Band bottom of a body-centred tetragonal array of quantum dots with space group I4mm

A particle in the infinite continuum has H = −∇²/(4π²) + V. The cell is spanned by perpendicular vectors of lengths 1, 1 and 0.8, with the extra translation (1/2, 1/2, 1/2). With centres in fractional coordinates, V = −3 in balls of radius 0.1 centred at (0, 1/4, 1/2), (0, 3/4, 1/2), (1/4, 0, 1/2) and (1/4, 1/2, 0); V = −3 in balls of radius 0.07 centred at (0.15, 0.15, 0.15), (0.15, 0.85, 0.15), (0.35, 0.35, 0.65) and (0.35, 0.65, 0.65); and V = 0 elsewhere. Bound its least energy E₀.

Bounds are rounded outwards (lower ones down, upper ones up), and each term in a sum's upper bound is rounded up. Percentage widths come from the printed numbers.

The balls fill f = 8×(4π/3)×0.1³/0.8 ≈ 0.041888 and 8×(4π/3)×0.07³/0.8 ≈ 0.014368 of the cell. So ⟨V⟩ ≈ −0.16877, its variance is σ² ≈ 0.47782, and −3 ≤ E₀ ≤ −0.1687. Wave vectors are listed in the reciprocal basis, so exp(2πi G·r) is periodic for integers G = (h, j, l) with h + j + l even, and |G|² = h² + j² + 1.5625l². The ground state is periodic, and every wave but the constant has kinetic energy t = |G|² ≥ 2. Temple's bound fails, since 2 − 3 doesn't exceed ⟨V⟩. Capping all those t at 2 lowers H to 2 + V minus 2 times the projector on the constant. So E is a lower bound if 2 + V − E is positive, with harmonic mean at least 2. At E = −1.2666 that mean is 1/(0.041888/0.2666 + 0.014368/0.2666 + 0.943744/3.2666) ≈ 2.00032.

The Fourier coefficients are V(G) = Σ V f F S, where F = 3(sin x − x cos x)/x³ at x = 2π|G| × radius, and S is the mean of exp(−2πi G·r) over the centres. Let w sum |V(G)|² over a set of equivalent G, so that by Parseval the w total σ². Off the constant, H ≥ t − 3, so by the Schur complement any E below −1 with Σ w/(t − 3 − E) ≤ ⟨V⟩ − E is a lower bound. Try E = −1.0012, with F and w calculated from unrounded values:

G | count | t | x | F | S | w | w/(t − 1.9988) ≤
(1, 1, 0) | 4 | 2 | 0.89, 0.62 | 0.923, 0.962 | 0, 0.345 | 0.00082064 | 0.68387
(1, 0, 1) | 8 | 2.5625 | 1.01, 0.70 | 0.902, 0.951 | −0.5, 0.345 − 0.476i | 0.017515 | 0.03108
(2, 0, 0) | 4 | 4 | 1.26, 0.88 | 0.851, 0.925 | 0, −0.309 | 0.000607 | 0.00031
(0, 0, 2) | 2 | 6.25 | 1.57, 1.10 | 0.774, 0.884 | 1, −0.309 − 0.951i | 0.01725 | 0.00406
(2, 1, 1) | 16 | 6.5625 | 1.61, 1.13 | 0.764, 0.879 | 0.5, −0.107 + 0.147i | 0.031396 | 0.00688
(2, 2, 0) | 4 | 8 | 1.78, 1.24 | 0.718, 0.854 | −1, 0.095 | 0.03006 | 0.00501
(1, 1, 2) | 8 | 8.25 | 1.80, 1.26 | 0.710, 0.849 | 0, −0.107 − 0.329i | 0.00128 | 0.00021
(3, 1, 0) | 8 | 10 | 1.99, 1.39 | 0.657, 0.819 | 0, −0.559 | 0.00312 | 0.00039

The remaining 0.3758, or 79% of σ², has t ≥ 10.25 and adds at most 0.04555. The total, 0.77736, is under ⟨V⟩ − E ≥ 0.83243, so E₀ ≥ −1.0012, which beats −1.2666.

Now keep all waves below t = Λ, and write [g] for a function's matrix in them. Schur's bound subtracts ([V²] − [V]²)/(Λ − 3 − E) from [V]. Capping the kinetic energy at Λ replaces [V] by [1/(Λ + V − E)]⁻¹ − Λ + E, since a positive g is at least [1/g]⁻¹. Either way, E is a lower bound if t plus that matrix has no eigenvalue below E.

waves | Λ | Ritz (upper) | Schur | capped | width/(⟨V⟩ − E₀) | time
1 | 2 | −0.16 | −1.40 | −1.27 | 2586% | 6 ms
17 | 6.25 | −0.17 | −0.32 | −0.31 | 326% | 7 ms
47 | 10 | −0.190 | −0.257 | −0.251 | 142% | 12 ms
167 | 22.25 | −0.206 | −0.222 | −0.221 | 35% | 0.1 s
369 | 38.6 | −0.2105 | −0.2162 | −0.2159 | 13% | 0.7 s
995 | 72 | −0.2117 | −0.2139 | −0.2139 | 5.1% | 15 s

So −0.2139 ≤ E₀ ≤ −0.2117. The table's percentages take ⟨V⟩ − E₀ as 0.04293. From 167 waves on, the width falls about as Λ^−1.6. The Ritz state has kinetic energy 0.054, and 7.1% and 1.7% of its weight in the two sets of balls, which fill 4.2% and 1.4%.

Second-order perturbation theory has Σw/t ≈ 0.00041 + 0.00684 + 0.00015 + 0.00276 + 0.00478 + 0.00376 + 0.00016 + 0.00031, plus at most 0.03667. Its energy, in [−0.2247, −0.1879], isn't placed on either side of E₀ by these bounds.

At other strengths:

V scaled by | ⟨V⟩ | capped, one wave | E₀ from 369 waves
−1 | 0.1688 | 0.0684 | [0.1381, 0.1410]
0.25 | −0.0422 | −0.0643 | [−0.04465, −0.04439]
1 | −0.1688 | −1.2666 | [−0.2159, −0.2105]
4 | −0.6751 | −10.1333 | [−2.56, −2.27]